Laser alignment of 2-methoxypyridine at 2 GW/cm²

Treat 2-methoxypyridine (SMILES COc1ccccn1), with the dihedral N–C–O–C near 0°, as a rigid rotor with polarizabilities 16.21, 12.78 and 7.62 Å³ along its principal axes of inertia a, b and c (B3LYP/def2-SVPD), in a linearly polarized, nonresonant laser. With no angular momentum about the polarization, a state is a function of the polarization's direction n = (x, y, z) in that frame. In GHz, with L = −i n×∇ on the unit sphere, rounded rotational constants, a coupling of 0.3163 per Å³·GW/cm² and an isotropic shift dropped,

H = 5.18 L_x² + 1.64 L_y² + 1.26 L_z² − 5.43x² − 3.26y².

Ignoring nuclear spin, bound the ground level E, the distance δ to the lowest level that is odd under n → −n, and the alignment ⟨x²⟩. All claims are about this model, not about experiment.

Bounds, including derived ones, are rounded outwards (lower ones down, upper ones up). Percentages come from the printed numbers.

Write X = x², Y = y² and Z = z², so that X + Y + Z = 1. Since ‖(iL_x − w·yz)ψ‖² ≥ 0, L_x² ≥ w(Z − Y) − w²YZ for any real w, and cyclically for the other axes. The choices w = (−0.215, 0.96, −0.745) give

5.18 L_x² ≥ −1.1137(Z − Y) − 0.2394455YZ,
1.64 L_y² ≥ 1.5744(X − Z) − 1.511424ZX,
1.26 L_z² ≥ −0.9387(Y − X) − 0.6993315XY,

so H ≥ U ≈ −2.9169X − 3.085Y − 2.6881Z − 0.2394YZ − 1.5114ZX − 0.6993XY. A quadratic on a triangle is lowest at a corner, or at a stationary point of an edge or of the inside. The corners give −2.9169, −3.0850 and −2.6881, and the stationary points −3.1890 at (0.576, 0, 0.424), −3.1859 at (0.38, 0.62, 0) and −3.1933 at (0.48, 0.274, 0.246). Hence E ≥ −3.194, where the potential alone gives −5.43.

The table shows what each square is worth, with the other w's optimized again. If the w's add to zero, U is the local energy of the exponential of a quadratic form, as in Barta's method. Slack is the distance to the best upper bound below, −3.07358161, relative to the zero-point energy 2.36.

choice | bound | slack
all three free | −3.194 | 5.1%
sum zero: (−0.215, 0.96, −0.745) | −3.194 | 5.1%
without 5.18 L_x² | −3.414 | 14%
without 1.64 L_y² | −3.596 | 22%
without 1.26 L_z² | −3.475 | 17%

Here the third free parameter gains almost nothing over Barta's form.

From above, a constant has energy −8.69/3, so E ≤ −2.896, too high by 7.5% of the zero-point energy. To converge, keep the spherical harmonics of one parity up to degree J (Ritz's upper bound), and among the rest replace the potential by −5.43. That lowers H and leaves only degree J + 2 coupled, while higher degrees lie above 1.26(J + 4)(J + 5) − 5.43.

J (even, odd) | E | odd level | δ | time
0, 1 | [−3.13, −2.89] | [−1.093, −1.009] | [1.79, 2.13] | 9 ms
2, 3 | [−3.07364, −3.07285] | [−1.08225, −1.08211] | [1.99060, 1.99153] | 10 ms
4, 5 | [−3.07358208, −3.07358161] | [−1.082236956, −1.082236914] | [1.99134, 1.99135] | 20 ms

This passes the three squares at J = 0. Without the laser δ would be 2.9, so it is now 0.69 of that. E is concave in the coefficient 5.43 of −x², with slope −⟨x²⟩. It is at least −3.052801 at 5.38 and −3.094425 at 5.48, and at most −3.073581 midway. So (−3.052801 + 3.073581)/0.05 ≤ ⟨x²⟩ ≤ (−3.073581 + 3.094425)/0.05, and the a axis of 2-methoxypyridine has 0.4156 ≤ ⟨x²⟩ ≤ 0.4169. The last Ritz state has means (0.416, 0.305, 0.279) for (X, Y, Z), uncertified.

Gaps and ratios use the printed bounds unless stated. Intermediate decimals and uncertified values are each rounded from full precision.